Temple's bound for an excited level of the bare nuclei of BeH₂ with one electron, BeH₂⁵⁺

Nuclei 1–3, of charges 1, 4, 1, are fixed in the xy plane with R₁₂ = 2.5, R₂₃ = 2.5 and an angle of 120° at 2, which the x axis bisects. An electron in ℝ³, at distances r₁, r₂, r₃ from them, has H = −½Δ − 1/r₁ − 4/r₂ − 1/r₃ in atomic units. We enclose the lowest level E that transforms like z under C₂v, about the centroid, from a trial function's mean ⟨H⟩ and variance σ².

Bounds are rounded outwards (lower ones down, upper ones up), and gaps come from the printed numbers. Each basis's ⟨H⟩ and Eckart's numerator are rounded up, and ρ and Eckart's denominator down.

The point group C₂v makes the sites within {1,3} equivalent. The distances, which the sums use unrounded, are
site | to 1 | to 2 | to 3 | others' charge/distance, summed
1 | 0 | 2.5 | 4.33 | 1.83
2 | 2.5 | 0 | 2.5 | 0.800

All trial functions below have E's symmetry. If ρ is at most the next level of that symmetry, then ⟨(H−E)(H−ρ)⟩ ≥ 0, so E ≥ ⟨H⟩ − σ²/(ρ − ⟨H⟩) once ⟨H⟩ < ρ. Birman–Schwinger with N Sturmian shells on each of the 3 sites and a bounded tail certifies these floors under the first three such levels:
N | lowest | second | third | time
2 | −3.56 | −2.35 | −2.01 | 10 ms
4 | −2.94 | −1.71 | −1.56 | 10 ms
6 | −2.81 | −1.63 | −1.48 | 20 ms
8 | −2.78 | −1.61 | −1.46 | 30 ms
12 | −2.77 | −1.60 | −1.45 | 0.2 s
18 | −2.761 | −1.596 | −1.442 | 3.5 s
So take ρ = −1.6.

Now give each site Gaussians with exponents 0.04×2.5ʲ, j = 0–16 for p, 0–7 for d and 2–5 for f, and keep their combinations of that symmetry; the interval integrals take 1.4 s. Temple uses the Ritz vector, and Lehmann's bound is Temple's maximized over the basis, which grows in j or in angular momentum, whichever gives the smaller σ². The split is the percentage of σ² within 0.06 of a site, from 0.06 to 0.6, and beyond 0.6 (uncertified).
basis | size | ⟨H⟩ | σ² ≤ | split | Temple | Lehmann | its gap/(−E)
p, j≤4 | 10 | −2.712 | 0.649 | 1/82/17 | −3.30 | −2.94 | 8.3%
p, j≤6 | 14 | −2.7538 | 0.119 | 14/78/8 | −2.857 | −2.831 | 2.8%
p, j≤8 | 18 | −2.7546 | 0.0178 | 39/15/46 | −2.771 | −2.770 | 0.56%
p, j≤11 | 24 | −2.75468 | 0.00846 | 2/2/96 | −2.7621 | −2.7612 | 0.24%
pd, j≤11 | 48 | −2.75860 | 0.00186 | 10/2/88 | −2.7603 | −2.7601 | 0.054%
pdf, j≤11 | 68 | −2.758901 | 0.000693 | 27/6/67 | −2.75950 | −2.75942 | 0.019%
pdf, j≤16 | 78 | −2.758901 | 0.000517 | 1/8/91 | −2.75935 | −2.75928 | 0.014%
In the last row Temple's bound is 0.000517/1.16 ≈ 0.00045 under ⟨H⟩, and beats the Sturmian floor −2.761.

Raising the top exponent from 9.8 to 61 divides σ² by 6.7 and lifts Temple's bound by 0.086, while the unrounded ⟨H⟩ moves by 0.0008. In the row p, j≤4, Lehmann's vector cuts Temple's error, measured from −2.758901, 3.0-fold although only 59% of it is the wanted state; 13% is the last row's second Ritz state, at −1.59.

Leaving out some of the 78 functions moves the two unrounded bounds as follows:
left out | ⟨H⟩ rises by | Lehmann falls by
j>8 | 9.1×10⁻⁶ | 0.0062
exponents up to 0.1 | 1.8×10⁻⁵ | 1.5×10⁻⁵
d | 0.0032 | 0.00095
f | 0.00030 | 0.00063
those on {1,3} | 0.00043 | 0.00042
those on {2} | 0.61 | 0.16

With ρ = −2.35 from N = 2, Temple's last gap would be 0.0013 in place of 0.00045. Lehmann's method with two levels under ρ = −1.45 gives E ≥ −2.75923. Its floor for the second level of this symmetry is no better than the Sturmian one, which, with the second Ritz value, puts that level in [−1.5960, −1.5946], which is [1.1629, 1.1647] above E. By Eckart's inequality, at most (⟨H⟩ − E)/(ρ − E) ≤ 0.00033/1.15 ≤ 0.00029 of the last Ritz vector's squared norm lies outside the true state. Altogether −2.75923 ≤ E ≤ −2.758901.